Concavity between exact solutions for a sextic potential in three dimensions

(a) A particle in three dimensions has H = −∇² + V with V = r⁶/4 + r⁴ − 11r²/2 (ħ²/2m = 1). E₀ is its lowest energy with angular momentum ℓ = 1. Enclose E₀ using nearby potentials whose lowest states are known in closed form.
(b) As in (a), with V = r⁶/4 + r⁴ − 13r²/2 and ℓ = 2.

Bounds, including those on roots, are rounded outwards (lower ones down, upper ones up). Gaps and percentages come from the rounded numbers as printed.

(a) Writing ψ = rYf(r), with Y a spherical harmonic, makes f a radial function in 5 dimensions, with ∇²f = f″ + 4f′/r and weight r⁴.

Let λ be the coefficient of r² in V, here −11/2. The lowest level E(λ) is a minimum of linear functions, so it is concave. With φ = e^(−r⁴/8 − r²/2),
  Hφ = [(λ + 5/2)r² + 5]φ
  H(r²φ) = [(λ + 9/2)r⁴ + 9r² − 10]φ
  H(r⁴φ) = [(λ + 13/2)r⁶ + 13r⁴ − 28r²]φ
  H(r⁶φ) = [(λ + 17/2)r⁸ + 17r⁶ − 54r⁴]φ
At λ = −2N − 5/2, H keeps polynomials of degree N in r², times φ. The N + 1 eigenfunctions so found have at most N nodes, so they are the lowest.

N = 0, λ = −5/2: E = 5.

N = 1, λ = −9/2: the matrix [[5, −10], [−2, 9]] has the characteristic polynomial E² − 14E + 25, with lowest root 7 − 2√6, between 2.101 and 2.1011.

N = 2, λ = −13/2: the matrix [[5, −10, 0], [−4, 9, −28], [0, −2, 13]] has the characteristic polynomial E³ − 27E² + 131E + 215, with lowest root between −1.2849 and −1.2848.

N = 3, λ = −17/2: the matrix [[5, −10, 0, 0], [−6, 9, −28, 0], [0, −4, 13, −54], [0, 0, −2, 17]] has the characteristic polynomial E⁴ − 44E³ + 406E² + 1332E − 11215, with lowest root between −5.2348 and −5.2347.

The chord from N = 1 to 2 lies under the curve, so E₀ ≥ (1/2)(2.101) + (1/2)(−1.2849) ≥ 0.408. The chord from N = 3 to 2, continued, lies over it: E₀ ≤ (3/2)(−1.2848) − (1/2)(−5.2348) ≤ 0.6902. The chord from N = 0 to 1, continued, lies over it: E₀ ≤ (3/2)(2.1011) − (1/2)(5) ≤ 0.6517.

A trial state does better. Take f = (1 + 3r²)φ with φ = e^(−5r²/4), so that f′/φ = 7r/2 − 15r³/2. Averaging over the normalized φ², ⟨rⁿ⁺²⟩/⟨rⁿ⟩ = (n + 5)/5, so ⟨r²⟩ = 1, ⟨r⁴⟩ = 7/5, ⟨r⁶⟩ = 63/25, ⟨r⁸⟩ = 693/125 and ⟨r¹⁰⟩ = 9009/625. Then
  norm = ⟨9r⁴ + 6r² + 1⟩ = 63/5 + 6 + 1 = 98/5
  kinetic = ⟨225r⁶/4 − 105r⁴/2 + 49r²/4⟩ = 567/4 − 147/2 + 49/4 = 161/2
  potential = ⟨9r¹⁰/4 + 21r⁸/2 − 173r⁶/4 − 32r⁴ − 11r²/2⟩ = 81081/2500 + 14553/250 − 10899/100 − 224/5 − 11/2 = −85807/1250
and E₀ ≤ (161/2 − 85807/1250)/(98/5) = 7409/12250 < 0.6049.

So 0.4080 ≤ E₀ ≤ 0.6049, a gap of 3.4% of the height above the bottom of the well (5.71). Numerically (uncertified) E₀ ≈ 0.47434. On the same scale the lower bound misses it by 1.2%, and the upper bounds 0.6902, 0.6517 and 0.6049 by 3.8%, 3.1% and 2.3%.

(b) Writing ψ = r²Yf(r), with Y a spherical harmonic, makes f a radial function in 7 dimensions, with ∇²f = f″ + 6f′/r and weight r⁶.

Let λ be the coefficient of r² in V, here −13/2. With φ = e^(−r⁴/8 − r²/2),
  Hφ = [(λ + 7/2)r² + 7]φ
  H(r²φ) = [(λ + 11/2)r⁴ + 11r² − 14]φ
  H(r⁴φ) = [(λ + 15/2)r⁶ + 15r⁴ − 36r²]φ
  H(r⁶φ) = [(λ + 19/2)r⁸ + 19r⁶ − 66r⁴]φ
At λ = −2N − 7/2, H keeps polynomials of degree N in r², times φ.

N = 0, λ = −7/2: E = 7.

N = 1, λ = −11/2: the matrix [[7, −14], [−2, 11]] has the characteristic polynomial E² − 18E + 49, with lowest root 9 − 4√2, between 3.3431 and 3.3432.

N = 2, λ = −15/2: the matrix [[7, −14, 0], [−4, 11, −36], [0, −2, 15]] has the characteristic polynomial E³ − 33E² + 219E + 189, with lowest root between −0.7713 and −0.7712.

N = 3, λ = −19/2: the matrix [[7, −14, 0, 0], [−6, 11, −36, 0], [0, −4, 15, −66], [0, 0, −2, 19]] has the characteristic polynomial E⁴ − 52E³ + 614E² + 1228E − 20223, with lowest root between −5.3917 and −5.3916.

The chord from N = 1 to 2 lies under the curve, so E₀ ≥ (1/2)(3.3431) + (1/2)(−0.7713) ≥ 1.2859. The chord from N = 3 to 2, continued, lies over it: E₀ ≤ (3/2)(−0.7712) − (1/2)(−5.3917) ≤ 1.5391. The chord from N = 0 to 1, continued, lies over it: E₀ ≤ (3/2)(3.3432) − (1/2)(7) ≤ 1.5148.

A rough trial state does no better. Take f = φ = r³ e^(−3r²/2), so that f′/φ = 3/r − 3r. Averaging over the normalized φ², ⟨rⁿ⁺²⟩/⟨rⁿ⟩ = (n + 13)/6, so ⟨1/r²⟩ = 6/11, ⟨r²⟩ = 13/6, ⟨r⁴⟩ = 65/12 and ⟨r⁶⟩ = 1105/72. Then
  kinetic = ⟨9r² − 18 + 9/r²⟩ = 39/2 − 18 + 54/11 = 141/22
  potential = ⟨r⁶/4 + r⁴ − 13r²/2⟩ = 1105/288 + 65/12 − 169/12 = −1391/288
and E₀ ≤ 141/22 − 1391/288 = 5003/3168 < 1.5793.

So 1.2859 ≤ E₀ ≤ 1.5148, a gap of 2.7% of the height above the bottom of the well (8.37). Numerically (uncertified) E₀ ≈ 1.34651. On the same scale the lower bound misses it by 0.72%, and the upper bounds 1.5391, 1.5148 and 1.5793 by 2.3%, 2.0% and 2.8%.